Two-electron density-matrix bounds for HSiNH⁻, (6e, 6o)

The model geometry is planar Cs, with these bond lengths in Å: Si–N 1.67; N–H1 1.03; Si–H2 1.63. Angles: H1–N–Si 113°, H2–Si–N 106°. Dihedral: H1–N–Si–H2 0°. H is the Coulomb Hamiltonian of 6 electrons in the 6 natural orbitals of a ¹A′ CASSCF/def2-SVP solution, with 9 inner orbitals (8 a′, 1 a″) kept full. This finite model is defined by its integrals in double precision, and its lower bounds say nothing about the continuum.

Orbitals (Cs labels; main atomic weights):
1 (a′): σ(Si–H2); H2 1s 47%, Si 3p 38%
2 (a′): σ(Si–N); N 2p 55%, Si 3p 21%
3 (a″): π(Si–N); N 2p 66%, Si 3p 33%
4 (a″): π*(Si–N); Si 3p 60%, N 2p 34%
5 (a′): σ*(Si–N, Si–H2); Si 3p 36%, Si 3s 21%, H2 1s 16%
6 (a′): σ*(Si–N, Si–H2); Si 3p 51%, H2 1s 19%, non-valence 21%

The determinant Φ with occupations |222000⟩ lies at −344.3385 hartree. E is H's lowest singlet eigenvalue, in millihartree (mEh) from there, and −E will be called the correlation energy. How closely does each positivity condition bound E, and what does it forbid?

Energy bounds are rounded outwards (lower ones down, upper ones up). The gaps and percentages that follow come from the printed numbers, and are rounded down where marked ≥.

⟨H⟩ is linear in the one- and two-electron density matrices (the moments), so its minimum under conditions that every state obeys is a lower bound, here certified in interval arithmetic. The minimizing moments are called the optimum. With annihilators a, occupations n = a†a and their total N, ⟨B†B⟩ ≥ 0 for any linear combination B of monomials aa (D), a†a† (Q) or a†a (G). For aaa (T1) or a†aa (T2), the three-electron terms cancel in ⟨B†B + BB†⟩ ≥ 0. The moments are spin-invariant, and obey the sum rules ⟨X(N − 6)⟩ = ⟨XS_z⟩ = 0 for X = 1 or a†a. So the 6 electrons form 6 singlet and 9 triplet pairs, as do the 6 holes. The 204 distinct moments fill blocks of these sizes.
operators | A′ | A″
D, Q, spin 0 | 13 | 8
D, Q, spin 1 | 7 | 8
G, spin 0 | 20 | 16
G, spin 1 | 20 | 16
T1, spin 1/2 | 36 | 34
T1, spin 3/2 | 8 | 12
T2, spin 1/2 | 112 | 104
T2, spin 3/2 | 44 | 46

H couples Φ by V = 138 mEh to a function with occupations |220200⟩ that lies Δ = 648 above it, so those two alone reach about Δ/2 − √(V² + Δ²/4) = −28. Full CI (95 ¹A′ functions) gives a state Ψ with the leading weights |222000⟩ 0.941, |220200⟩ 0.028, |211110⟩ 0.0089, |112011⟩ 0.0040, |202020⟩ 0.0033, |211101⟩ 0.0025 and occupations 1.980, 1.973, 1.928, 0.072, 0.030, 0.017. Ψ proves E ≤ −73.4761 and is numerically exact, so a lower bound's gap to that is its own slack. Among cheaper upper bounds, CISD (31 functions) gives −70.7, CISDT (64 functions) gives −70.9 and CISDTQ (89 functions) gives −73.452.

In the ladder, Pauli caps each spin orbital at one electron. An eigenvalue is the least value of a condition's mean square over B with coefficients of norm 1, and the last column has those below −10⁻⁵ of the next two conditions, at each optimum.
conditions | E ≥ | gap | gap over −E | seconds | eigenvalues
D | −2358 | 2284.5239 | 3109% | 0.02 | Q −2.0, G −6.0
D+Pauli | −1546 | 1472.5239 | 2004% | 0.02 | Q −1.0, G −3.2
DQ | −212.8 | 139.3239 | 190% | 0.03 | G −0.38, T1 −0.17
DG | −77.34 | 3.8639 | 5.3% | 0.04 | Q −0.023, T1 −0.022
DQG | −75.90 | 2.4239 | 3.3% | 0.05 | T1 −0.0033, T2 −0.0059
DQG+T1 | −74.455 | 0.9789 | 1.3% | 0.09 | T2 −0.0013
DQG+T2 | −73.6072 | 0.1311 | 0.18% | 0.4 | –
DQG+T1+T2 | −73.6063 | 0.1302 | 0.18% | 0.4 | –

D alone lets orbital 1 [σ(Si–H2)] hold 2.76 electrons, and Pauli closes 36% of the D gap.

The D+Pauli optimum violates Q, for example on orbitals 1 [σ(Si–H2)] and 2 [σ(Si–N)]. Take B₁ = a†₂↑a†₂↓ and B₂ = a†₁↑a†₁↓.
rounded mean of | Ψ | D+Pauli
B₁†B₁ = (1−n₂↑)(1−n₂↓) = 1 − n₂↑ − n₂↓ + n₂↑n₂↓ | 0.005 | 0.345
B₂†B₂ = (1−n₁↑)(1−n₁↓) = 1 − n₁↑ − n₁↓ + n₁↑n₁↓ | 0.007 | −0.162
B₁†B₂ = a₂↓a₂↑a†₁↑a†₁↓ = a†₁↑a†₁↓a₂↓a₂↑ | 0.003 | −0.898
The last column's −0.162 for B₂ is already impossible, and the cross term makes it worse. For B = B₁ + B₂, ⟨B†B⟩ = 0.345 − 0.162 − 2×0.898 = −1.613, against 0.018 in Ψ. In all, Q closes 91% of the D+Pauli gap. Imposing this 2×2 block alone gives E ≥ −1384, or 12% of the gain from Q. All of Q on these 2 orbitals gives E ≥ −1076, or 35% of that gain.

The DQ optimum violates G, for example on orbitals 2 [σ(Si–N)], 3 [π(Si–N)], 4 [π*(Si–N)] and 5 [σ*(Si–N, Si–H2)]. Take B₁ = a†₄↑a₃↑, B₂ = a†₃↓a₄↓ and B₃ = a†₂↑a₅↑.
rounded mean of | Ψ | DQ
B₁†B₁ = n₃↑(1−n₄↑) = n₃↑ − n₃↑n₄↑ | 0.963 | 0.931
B₂†B₂ = (1−n₃↓)n₄↓ = n₄↓ − n₃↓n₄↓ | 0.035 | 0.069
B₃†B₃ = (1−n₂↑)n₅↑ = n₅↑ − n₂↑n₅↑ | 0.009 | 0.054
B₁†B₂ = a†₃↑a₄↑a†₃↓a₄↓ = a†₃↑a†₃↓a₄↓a₄↑ | −0.166 | −0.263
B₁†B₃ = a†₃↑a₄↑a†₂↑a₅↑ = −a†₂↑a†₃↑a₅↑a₄↑ | −0.037 | −0.222
B₂†B₃ = a†₄↓a₃↓a†₂↑a₅↑ = −a†₂↑a†₄↓a₅↑a₃↓ | 0.009 | 0.000
For B = B₁ + 2B₂ + 2B₃, the last column gives ⟨B†B⟩ = 0.931 + 4×0.069 + 4×0.054 − 4×0.263 − 4×0.222 + 8×0.000 = −0.517, against 0.399 in Ψ. In all, G closes 98% of the DQ gap. Imposing this 3×3 block alone gives E ≥ −202.2, or 7.7% of the gain from G. All of G on these 4 orbitals gives E ≥ −176.7, or 26% of that gain.

The DG optimum violates Q, for example on orbitals 2 [σ(Si–N)], 3 [π(Si–N)] and 4 [π*(Si–N)]. Take B₁ = a†₄↑a†₄↓, B₂ = a†₃↑a†₃↓ and B₃ = a†₂↑a†₂↓.
rounded mean of | Ψ | DG
B₁†B₁ = (1−n₄↑)(1−n₄↓) = 1 − n₄↑ − n₄↓ + n₄↑n₄↓ | 0.957 | 0.957
B₂†B₂ = (1−n₃↑)(1−n₃↓) = 1 − n₃↑ − n₃↓ + n₃↑n₃↓ | 0.029 | 0.031
B₃†B₃ = (1−n₂↑)(1−n₂↓) = 1 − n₂↑ − n₂↓ + n₂↑n₂↓ | 0.005 | 0.005
B₁†B₂ = a₄↓a₄↑a†₃↑a†₃↓ = a†₃↑a†₃↓a₄↓a₄↑ | −0.166 | −0.176
B₁†B₃ = a₄↓a₄↑a†₂↑a†₂↓ = a†₂↑a†₂↓a₄↓a₄↑ | −0.011 | −0.030
B₂†B₃ = a₃↓a₃↑a†₂↑a†₂↓ = a†₂↑a†₂↓a₃↓a₃↑ | 0.003 | −0.003
For B = B₁ + 4B₂ + 3B₃, the last column gives ⟨B†B⟩ = 0.957 + 16×0.031 + 9×0.005 − 8×0.176 − 6×0.030 − 24×0.003 = −0.162, against 0.144 in Ψ. In all, Q closes 37% of the DG gap. Imposing this 3×3 block alone gives E ≥ −77.21, or 9.0% of the gain from Q. All of Q on these 3 orbitals gives E ≥ −77.20, or 9.7% of that gain.

The DQG optimum violates T1, for example on orbitals 3 [π(Si–N)], 4 [π*(Si–N)] and 5 [σ*(Si–N, Si–H2)]. Take B₁ = a₅↓a₅↑a₃↑ and B₂ = a₄↓a₄↑a₃↑ (braces are anticommutators).
rounded mean of | Ψ | DQG
{B₁†, B₁} = n₃↑n₅↑n₅↓ + (1−n₃↑)(1−n₅↑)(1−n₅↓) = 1 − n₃↑ − n₅↑ − n₅↓ + n₃↑n₅↑ + n₃↑n₅↓ + n₅↑n₅↓ | 0.0353 | 0.0329
{B₂†, B₂} = n₃↑n₄↑n₄↓ + (1−n₃↑)(1−n₄↑)(1−n₄↓) | 0.0004 | −0.0002
{B₁†, B₂} = [n₃↑ + (1−n₃↑)]a†₅↑a†₅↓a₄↓a₄↑ = a†₅↑a†₅↓a₄↓a₄↑ | 0.0030 | 0.0038
The last column's −0.0002 for B₂ is already impossible, and the cross term makes it worse. For B = B₁ − 5B₂, ⟨B†B + BB†⟩ = 0.0329 − 25×0.0002 − 10×0.0038 = −0.0101, against 0.0153 in Ψ. In all, T1 closes 60% of the DQG gap. Imposing this 2×2 block alone gains next to nothing. All of T1 on these 3 orbitals gives E ≥ −75.87, or 2.1% of the gain from T1.

The DQG optimum violates T2, for example on orbitals 2 [σ(Si–N)], 3 [π(Si–N)], 4 [π*(Si–N)] and 5 [σ*(Si–N, Si–H2)]. Take B₁ = a†₃↓a₃↑a₂↑ and B₂ = a†₅↓a₄↑a₃↑.
rounded mean of | Ψ | DQG
{B₁†, B₁} = n₂↑n₃↑(1−n₃↓) + (1−n₂↑)(1−n₃↑)n₃↓ = n₃↓ + n₂↑n₃↑ − n₂↑n₃↓ − n₃↑n₃↓ | 0.0043 | 0.0045
{B₂†, B₂} = n₃↑n₄↑(1−n₅↓) + (1−n₃↑)(1−n₄↑)n₅↓ | 0.0005 | 0.0000
{B₁†, B₂} = −[n₃↑ + (1−n₃↑)]a†₂↑a†₅↓a₄↑a₃↓ = −a†₂↑a†₅↓a₄↑a₃↓ | −0.0010 | −0.0018
In the last column B₂ has a mean square of about zero, which by Cauchy–Schwarz leaves no room for such a cross term. For B = B₁ + 2B₂, ⟨B†B + BB†⟩ = 0.0045 + 4×0.0000 − 4×0.0018 = −0.0027, against 0.0023 in Ψ. In all, T2 closes 95% of the DQG gap. Imposing this 2×2 block alone gains next to nothing. All of T2 on these 4 orbitals gives E ≥ −75.84, or 2.6% of the gain from T2.

T2 closes 87% of the DQG+T1 gap. Its eigenvalue −0.0013 at that optimum belongs to B = 0.59 n₄↑a₃↑ + 0.36 n₄↓a₃↑ − 0.25 n₃↓a₃↑ + 0.25 a†₃↓a₄↓a₃↑ + 0.23 a†₄↓a₄↑a₃↓ + …

The optima's moments, here and above, are uncertified. In this selection, n with no arrow counts both spins, and S is an orbital's spin.
rounded mean of | Ψ | DQG+T1+T2 | DQG+T1 | DQG | DQ
n₁ | 1.980 | 1.980 | 1.979 | 1.978 | 1.964
n₂ | 1.973 | 1.972 | 1.971 | 1.971 | 1.873
n₃ | 1.928 | 1.928 | 1.926 | 1.922 | 1.861
n₄ | 0.072 | 0.072 | 0.074 | 0.078 | 0.139
n₅ | 0.030 | 0.031 | 0.032 | 0.032 | 0.119
n₆ | 0.017 | 0.018 | 0.018 | 0.018 | 0.045
a†₄↑a†₄↓a₃↓a₃↑ | −0.166 | −0.166 | −0.168 | −0.174 | −0.263
a†₅↑a†₅↓a₂↓a₂↑ | −0.059 | −0.060 | −0.059 | −0.061 | −0.186
a†₅↑a†₅↓a₁↓a₁↑ | −0.048 | −0.049 | −0.051 | −0.056 | −0.090
S₃·S₄ | −0.008 | −0.008 | −0.009 | −0.008 | 0.000
S₂·S₅ | −0.006 | −0.006 | −0.007 | −0.007 | 0.001

So −73.6063 ≤ E ≤ −73.4761. CISD provably holds at least 70.7/75.90 ≥ 93.1% of the correlation energy by DQG, and 70.7/73.6063 ≥ 96.0% by DQG+T1+T2.